Certified correlations of the spin-½ XXZ J₁–J₂ chain

Each site n ∈ ℤ has a spin Sₙ of length ½ (ħ = 1), and

H = Σₙ [SˣₙSˣₙ₊₁ + SʸₙSʸₙ₊₁ + 0.5 (SᶻₙSᶻₙ₊₁ + SᶻₙSᶻₙ₊₂) + SˣₙSˣₙ₊₂ + SʸₙSʸₙ₊₂].

Bound the mean of O = SˣₙSˣₙ₊₁ + SʸₙSʸₙ₊₁, averaged over n, in every ground state, and then other correlations.

Bounds are rounded outwards (lower ones down, upper ones up). Widths come from the printed bounds.

The spectrum of O runs from −0.5 to 0.5. A matrix-product state of bond dimension χ = 48 has energy at most U = −0.4086 per site. A ground state of H is a trial state for H + tΣₙO, so if that operator's energy is at least L(t), then t⟨O⟩ ≥ L(t) − U.

For t = 1, that operator is the sum of the translates of

K = Sˣ₁Sˣ₂ + Sʸ₁Sʸ₂ + Sˣ₂Sˣ₃ + Sʸ₂Sʸ₃ + 0.25 Sᶻ₁Sᶻ₂ + 0.25 Sᶻ₂Sᶻ₃ + Sˣ₁Sˣ₃ + Sʸ₁Sʸ₃ + 0.5 Sᶻ₁Sᶻ₃.

The sectors of K begin at −0.625 for total Sᶻ = ±½ and 0.25 for ±3/2. So ⟨O⟩ ≥ (−0.625 + 0.4086)/1 ≥ −0.217.

For t = −2, take

K = −0.5 (Sˣ₁Sˣ₂ + Sʸ₁Sʸ₂) − 0.5 (Sˣ₂Sˣ₃ + Sʸ₂Sʸ₃) + 0.25 Sᶻ₁Sᶻ₂ + 0.25 Sᶻ₂Sᶻ₃ + Sˣ₁Sˣ₃ + Sʸ₁Sʸ₃ + 0.5 Sᶻ₁Sᶻ₃.

The sectors of K begin at −0.625 for total Sᶻ = ±½ and 0.25 for ±3/2. So ⟨O⟩ ≤ (−0.625 + 0.4086)/(−2) ≤ 0.109.

Averaged over translations, any state's density matrix on S₁…S₇ has equal marginals on its first and last six spins. Minimizing the energy over all such matrices, at round values of t picked with hindsight from the optimization below, gives:

t | L(t) | ⟨O⟩
−5 | −1.172 | ≤ 0.153
−2 | −0.434 | ≤ 0.013
−1 | −0.424 | ≤ 0.016
0.2 | −0.4442 | ≥ −0.178
0.5 | −0.478 | ≥ −0.139
1 | −0.573 | ≥ −0.165

With t optimized for each side, and shown rounded, the interval closes as follows. Each row rests on separate certificates, which are not printed. Widths are fractions of the operator's spectral range.

cluster | L(0) | best t (lower, upper) | ⟨O⟩ | width | time
S₁S₂S₃ | −0.62501 | 1.23, −3.23 | −0.176 to 0.067 | 24% | 0.06 s
S₁…S₄ | −0.62501 | 1.23, −3.23 | −0.176 to 0.067 | 24% | 0.08 s
S₁…S₅ | −0.453 | 1.2, −1.28 | −0.174 to 0.014 | 19% | 0.1 s
S₁…S₆ | −0.448 | 1.2, −1.3 | −0.174 to 0.014 | 19% | 0.1 s
S₁…S₇ | −0.434 | 0.49, −1.5 | −0.138 to 0.012 | 15% | 0.3 s

Without any U, S₁…S₇ allows −0.327 to 0.327; with U = −0.24999 (χ = 1), −0.302 to 0.089; with U = −0.346 (χ = 2), −0.225 to 0.044; with U = −0.392 (χ = 4), −0.167 to 0.021.

The same method bounds other means. The last two columns, from the density matrix that gives L(0) and from the trial state, are uncertified.

operator | spectral range | proved on S₁…S₇ | width | at L(0) | trial state
SˣₙSˣₙ₊₁ + SʸₙSʸₙ₊₁ | 1 | −0.138 to 0.012 | 15% | −0.028 | −0.081
SᶻₙSᶻₙ₊₁ | 0.5 | −0.073 to 0.016 | 18% | −0.015 | −0.042
SˣₙSˣₙ₊₂ + SʸₙSʸₙ₊₂ | 1 | −0.354 to −0.192 | 16% | −0.328 | −0.254
SᶻₙSᶻₙ₊₂ | 0.5 | −0.188 to −0.068 | 24% | −0.141 | −0.106
SᶻₙSᶻₙ₊₃ | 0.5 | −0.026 to 0.077 | 21% | 0.009 | 0.026
SˣₙSˣₙ₊₃ + SʸₙSʸₙ₊₃ | 1 | −0.021 to 0.176 | 20% | 0.017 | 0.072
SᶻₙSᶻₙ₊₄ | 0.5 | −0.056 to 0.134 | 38% | 0.044 | 0.018
SˣₙSˣₙ₊₄ + SʸₙSʸₙ₊₄ | 1 | −0.015 to 0.291 | 31% | 0.184 | 0.094
SᶻₙSᶻₙ₊₅ | 0.5 | −0.129 to 0.072 | 40% | 0.009 | −0.018

The signs of ⟨SˣₙSˣₙ₊₁ + SʸₙSʸₙ₊₁⟩, ⟨SᶻₙSᶻₙ₊₁⟩, ⟨SᶻₙSᶻₙ₊₃⟩, ⟨SˣₙSˣₙ₊₃ + SʸₙSʸₙ₊₃⟩, ⟨SᶻₙSᶻₙ₊₄⟩, ⟨SˣₙSˣₙ₊₄ + SʸₙSʸₙ₊₄⟩ and ⟨SᶻₙSᶻₙ₊₅⟩ stay open.